54 particles with the Coulomb repulsion 1/r in a periodic 2D cell

54 identical classical particles lie in a periodic cell of area 54, which is a square. They and their images interact by v(r) = 1/r, in a uniform neutralizing background. Enclose e₀, the least value of the energy per particle e.

Bounds, including those on the frustration, are rounded outwards (lower ones down, upper ones up) after allowing for numerical error, which can move even a round value. Gaps come from the printed bounds.

The edges are 7.348, 7.348, and the wave exp(2πik·x) with indices (n₁ n₂) has k² = q/54, where q = n₁² + n₂². Take Ewald's split v = s + w with s = erfc(√π r)/r, and let a hat denote the Fourier transform. Then e = b + ½ Σ s(r) + ½ Σ m ŵ(k). The first sum is over a particle's partners and images, averaged over particles, and the second over k ≠ 0, with m = |Σ exp(2πik·x)|²/2916. The constant is b = [−ŝ(0) − w(0)]/2 = −2. Both sums are nonnegative, so e₀ ≥ −2.0001.

A Bravais lattice fits if its reciprocal basis has integer indices with determinant ±54. The best found are:
basis | q | first three r (partners) | ½ Σ s | ½ Σ m ŵ | e, at most
(7 2) (1 8) | 53, 65 | 0.991 (2), 1.097 (2), 1.155 (2) | 0.02187 | 0.02187 | −1.95626
(4 −6) (5 6) | 52, 61 | 0.981 (2), 1.063 (2), 1.225 (2) | 0.023203 | 0.023203 | −1.95359
(1 7) (8 2) | 50, 68 | 0.962 (2), 1.122 (2), 1.171 (2) | 0.0237303 | 0.0237303 | −1.95253
(4 6) (7 −3) | 52, 58 | 0.981 (2), 1.036 (2), 1.291 (2) | 0.024225 | 0.024225 | −1.95155
The best of 304 numerical descents is lower by 0.00145. A particle's nearest partners average 0.11 at 0.93–0.94, 0.074 at 0.97, 5.22 at 0.99–1.12, 0.15 at 1.14–1.15, 0.074 at 1.18 and 0.074 at 1.22, and its verified energy gives e₀ ≤ −1.95771.

Following Delsarte and Yudin, move a function g(x) = Σ g_k cos(2πk·x)/54 from the first sum to the second. Both stay nonnegative if g lies below s summed over images and g_k ≥ −ŵ(k), and the bound rises by [g₀ − g(0)]/2. Linear programs find g, and Taylor bounds on boxes prove the inequality. Gaps are relative to the 0.0423 between b and the upper bound. Unused waves have g_k = 0, so their ½ Σ m ŵ is dropped, which is listed for the best trial on the same scale. The relaxed (dual) optimum can give an unused wave an impossible m ≤ −0.002, and the first with k² < 5.5 is named.
q up to | waves | lower bound | gap | dropped | violated | seconds
18 | 60 | −1.9966 | 92% | 50% | m(4 2) = −0.43 | 0.1
36 | 112 | −1.9849 | 64% | 49% | m(6 1) = −0.24 | 0.2
58 | 184 | −1.9808 | 55% | 30% | m(8 4) = −0.091 | 0.2
117 | 372 | −1.96077 | 7.2% | under 0.1% | m(11 0) = −0.021 | 0.4
181 | 576 | −1.96026 | 6.0% | under 0.1% | m(11 9) = −0.067 | 0.7
272 | 860 | −1.96024 | 6.0% | under 0.1% | m(15 7) = −0.070 | 1.5
So −1.96024 ≤ e₀ ≤ −1.95771.

Some waves of the best certificate, with m averaged over those related by symmetry (uncertified; 0 means zero within the solvers' tolerance):
indices | number | q | k | ŵ | ŵ + g_k | m, relaxed | m, trial
(1 0) | 4 | 1 | 0.136 | 5.39 | 5.42 | 0 | 5×10⁻⁷
(1 1) | 4 | 2 | 0.192 | 3.27 | 3.30 | 0 | 2×10⁻⁶
(2 0) | 4 | 4 | 0.272 | 1.82 | 1.83 | 0 | 7×10⁻⁷
(6 2) | 8 | 40 | 0.861 | 0.0360 | 0.0154 | 0 | 9×10⁻⁵
(5 4) | 8 | 41 | 0.871 | 0.0332 | 0.0132 | 0 | 0.0026
(6 3) | 8 | 45 | 0.913 | 0.0242 | 0.00681 | 0 | 0.0021
(7 0) | 4 | 49 | 0.953 | 0.0178 | 0.0031 | 0 | 0.0002
(5 5) | 4 | 50 | 0.962 | 0.0165 | 0.0026 | 0 | 0.0089
(7 1) | 8 | 50 | 0.962 | 0.0165 | 0.0024 | 0 | 0.00046
(6 4) | 8 | 52 | 0.981 | 0.0142 | 0.0015 | 0 | 0.0090
(7 2) | 8 | 53 | 0.991 | 0.0131 | 0.0010 | 0 | 0.0097
(7 3) | 8 | 58 | 1.036 | 0.00905 | 0 | 0.16 | 0.17
(6 5) | 8 | 61 | 1.063 | 0.00726 | 0 | 0.14 | 0.25
(8 0) | 4 | 64 | 1.089 | 0.00584 | 0 | 0.25 | 0.0002
(7 4) | 8 | 65 | 1.097 | 0.00543 | 0 | 0.21 | 0.018
(8 1) | 8 | 65 | 1.097 | 0.00543 | 0 | 0.12 | 0.18
(8 2) | 8 | 68 | 1.122 | 0.00438 | 0.00017 | 0 | 0.034
(6 6) | 4 | 72 | 1.155 | 0.00329 | 0.00064 | 0 | 0.00054
(8 3) | 8 | 73 | 1.163 | 0.00306 | 0.00066 | 0 | 0.015
(7 5) | 8 | 74 | 1.171 | 0.00286 | 0.00077 | 0 | 0.0014
Over all waves, and from unrounded values, the trial's ½ Σ (ŵ + g_k) m is 53% of the gap, with 5% from (5 4), and its pairs' s − g is the rest.

The infinite triangular crystal has e = −1.960516. This cell provably frustrates it, by between 0.00027 and 0.0029 per particle.